Magnetization curves of an Ising model on the hexagonal lattice of chains, with J₁, J₂, J₄ and J₅

The infinite hexagonal lattice of chains consists of the integer points (x, y, z), with metric R² = 3x² + 3xy + 3y² + 2z². Each site has a spin σ = ±1, and H = Σ J σᵢσⱼ, counting each pair once, with couplings labelled by symmetry class.

class | R² | example | pairs per site
1 | 2 | (0,0,0) to (0,0,1) | 1
2 | 3 | (0,0,0) to (1,0,0) | 3
4 | 8 | (0,0,0) to (0,0,2) | 1
5 | 9 | (0,0,0) to (1,1,0) | 3

Bound the least energy per site E₀ at each magnetization M from 0 to 1, for (J₁, J₂, J₄, J₅) = (10, −3, 2, 1), (5, 4, 2, 1), (5, 4, 4, 4), (10, 8, 3, 1) and (12, 1, −1, 3).

With spatial averages M = ⟨σ⟩ and C = ⟨σᵢσⱼ⟩, the energy per site is E = J₁C₁ + 3J₂C₂ + J₄C₄ + 3J₅C₅. An inequality that holds in every state of a small cluster can be averaged over all the cluster's symmetry images. That makes it a linear constraint on these moments in any configuration, periodic or not. Below, a, b, c, … are the values on a cluster's sites, in order, and brackets give the classes of their pairs. Coexisting domains of two structures attain the chord between their points (M, E). Kanamori's method proves a chord to be E₀ by writing E minus the chord as a sum of nonnegative terms.

For (10, −3, 2, 1), E = 10C₁ − 9C₂ + 2C₄ + 3C₅. A search of periodic cells suggests these structures, with moments (M, C₁, C₂, C₄, C₅):
I: σ = −1 only where z ≡ 0 mod 2 (2-site cell); (0, −1, 1, 1, 1); E = −14
II: σ = −1 only where z ≡ 0 mod 3 (3-site cell); (1/3, −1/3, 1, −1/3, 1); E = −10
III: σ = +1 everywhere; (1, 1, 1, 1, 1); E = 6

On the pair a (0,0,0), b (0,0,1) [in class 1], L₁ = ⟨(1−a)(1−b)⟩ = 1 − 2M + C₁ ≥ 0.
On the triangle a (0,0,0), b (1,0,0), c (1,1,0) [ab, bc in class 2; ac in 5], ⟨(a−b+c)²⟩ = 3 − 4C₂ + 2C₅ ≥ 1, as the sum is odd, so L₂ = 1 − 2C₂ + C₅ ≥ 0.
On (0,0,0), (0,0,1), (0,0,2) [ab, bc in 1; ac in 4], (a+b+c)² ≥ 1 gives L₃ = 1 + 2C₁ + C₄ ≥ 0.
Chord I–II is exact, as E − (12M − 14) = 6L₁ + 3L₂ + 2L₃ + 3(1 − C₂) ≥ 0.
On (0,0,0), (0,0,2) [in class 4], L₄ = ⟨(1−a)(1−b)⟩ = 1 − 2M + C₄ ≥ 0.
Chord II–III is exact, as E − (24M − 18) = 10L₁ + 3L₂ + 2L₄ + 3(1 − C₂) ≥ 0.

So in a field, with energy E − hM, M = 0 for 0 < h < 12, M = 1/3 for 12 < h < 24 and M = 1 for h > 24. A linear program at fixed M also bounds E₀, starting from the range that the one-site moment leaves each term alone (Fréchet's inequalities). The table gives its bound at the M of I and II as larger clusters are admitted, and the worst gap there, relative to the 14 by which I beats a random arrangement with the same M, which has E = 0.

M | 0 | 1/3 | gap
each term alone (Fréchet) | −24 | −14 | 71%
plus L on ≤ 3 sites | −14 | −10 | 0

For (5, 4, 2, 1), E = 5C₁ + 12C₂ + 2C₄ + 3C₅. The candidates are:
IV: σ = −1 only where y + z ≡ 0 mod 2 (2-site cell); (0, −1, −1/3, 1, −1/3); E = −8
V: σ = −1 only at (0,0,0), (1,0,0), (1,1,1), (0,1,2), with periods (2,0,0), (0,2,0), (0,0,3) (12-site cell); (1/3, −1/3, −1/9, −1/3, −1/9); E = −4
VI: σ = −1 only at (0,0,0), (0,1,1), with periods (1,0,2), (−1,0,2), (0,2,0) (8-site cell); (1/2, 0, 0, 0, 0); E = 0
III: M = 1, E = 22

On the centred triangle a (1,−1,0), b (−1,0,0), c (0,0,0), d (0,1,0) [ac, bc, cd in 2; ab, ad, bd in 5], ⟨(a+b+c+d−1)²⟩ = 5 − 8M + 6C₂ + 6C₅ ≥ 1, so L₅ = 2 − 4M + 3C₂ + 3C₅ ≥ 0.
On the rhombus a (0,0,0), b (1,0,0), c (0,1,0), d (1,1,0) [ab, ac, bc, bd, cd in 2; ad in 5], ⟨(a+b+c+d−1)²⟩ = 5 − 8M + 10C₂ + 2C₅ ≥ 1, so L₆ = 2 − 4M + 5C₂ + C₅ ≥ 0.
Chord IV–V is exact, as E − (12M − 8) = L₁ + 2L₃ + (1/4)L₅ + (9/4)L₆ ≥ 0.
Chord V–VI is exact, as E − (24M − 12) = 5L₁ + 2L₄ + (1/4)L₅ + (9/4)L₆ ≥ 0.
On (0,0,0), (1,1,0) [in class 5], L₇ = ⟨(1−a)(1−b)⟩ = 1 − 2M + C₅ ≥ 0.
On (0,0,0), (1,0,0) [in class 2], L₈ = ⟨(1−a)(1−b)⟩ = 1 − 2M + C₂ ≥ 0.
Chord VI–III is exact, as E − (44M − 22) = 5L₁ + 2L₄ + 3L₇ + 12L₈ ≥ 0.
So M = 0 for 0 < h < 12, M = 1/3 for 12 < h < 24, M = 1/2 for 24 < h < 44 and M = 1 for h > 44. At M = 0 the linear program's bound, with Fréchet's inequalities always kept, drops from −8 to −12 without L₃, −42/5 without L₅ and −14 without L₆. No other single L matters there.

For (5, 4, 4, 4), E = 5C₁ + 12C₂ + 4C₄ + 12C₅. The candidates are:
VII: σ = −1 only where 2y + z ≡ 0, 1 mod 4 (4-site cell); (0, 0, −1/3, −1, −1/3); E = −12
VIII: σ = −1 only where y − z ≡ 0 mod 3 (3-site cell); (1/3, −1/3, 1/9, −1/3, −1/3); E = −17/3
VI: M = 1/2, E = 0
III: M = 1, E = 33

Chord VII–VIII is exact, as E − (19M − 12) = (5/2)L₃ + (3/2)L₄ + 4L₅ ≥ 0.
Chord VIII–VI is exact, as E − (34M − 17) = 5L₁ + 4L₄ + 4L₅ ≥ 0.
Chord VI–III is exact, as E − (66M − 33) = 5L₁ + 4L₄ + 12L₇ + 12L₈ ≥ 0.
So M = 0 for 0 < h < 19, M = 1/3 for 19 < h < 34, M = 1/2 for 34 < h < 66 and M = 1 for h > 66. At M = 0 the linear program's bound drops from −12 to −17 without L₃ and −92/5 without L₅. No other single L matters there.

For (10, 8, 3, 1), E = 10C₁ + 24C₂ + 3C₄ + 3C₅. The candidates are:
IV: M = 0, E = −16
IX: σ = −1 only where x − y − z ≡ 0 mod 3 (3-site cell); (1/3, −1/3, −1/3, −1/3, 1); E = −28/3
VI: M = 1/2, E = 0
III: M = 1, E = 40

On (0,0,0), (1,0,0), (0,1,0) [all pairs in class 2], (a+b+c)² ≥ 1 gives L₉ = 1 + 3C₂ ≥ 0.
Chord IV–IX is exact, as E − (20M − 16) = 4L₁ + 3L₃ + 3L₆ + 3L₉ ≥ 0.
Chord IX–VI is exact, as E − (56M − 28) = 10L₁ + 3L₄ + 3L₆ + 9L₈ ≥ 0.
Chord VI–III is exact, as E − (80M − 40) = 10L₁ + 3L₄ + 3L₇ + 24L₈ ≥ 0.
So M = 0 for 0 < h < 20, M = 1/3 for 20 < h < 56, M = 1/2 for 56 < h < 80 and M = 1 for h > 80. At M = 0 the linear program's bound drops from −16 to −22 without L₃ and −92/5 without L₉. No other single L matters there.

For (12, 1, −1, 3), E = 12C₁ + 3C₂ − C₄ + 9C₅. The candidates are:
IV: M = 0, E = −17
X: σ = −1 only where 2y + 3z ≡ 0, 1 mod 6 (6-site cell); (1/3, −1/3, 1/9, 1, −1/3); E = −23/3
XI: σ = −1 only at (0,0,0), with periods (1,0,1), (1,0,−1), (−1,2,1) (4-site cell); (1/2, 0, 0, 1, 0); E = −1
III: M = 1, E = 23

On (2,0,0), (0,1,0), (1,2,0) [all pairs in class 5], (a+b+c)² ≥ 1 gives L₁₀ = 1 + 3C₅ ≥ 0.
Chord IV–X is exact, as E − (28M − 17) = 12L₁ + L₅ + 2L₁₀ + (1 − C₄) ≥ 0.
Chord X–XI is exact, as E − (40M − 21) = 12L₁ + L₅ + 6L₇ + (1 − C₄) ≥ 0.
Chord XI–III is exact, as E − (48M − 25) = 12L₁ + 9L₇ + 3L₈ + (1 − C₄) ≥ 0.
So M = 0 for 0 < h < 28, M = 1/3 for 28 < h < 40, M = 1/2 for 40 < h < 48 and M = 1 for h > 48. At M = 0 the linear program's bound drops from −17 to −59/3 without L₁₀. No other single L matters there.

The searches whose results were kept took 0.01 s, with candidate clusters and inequalities already listed.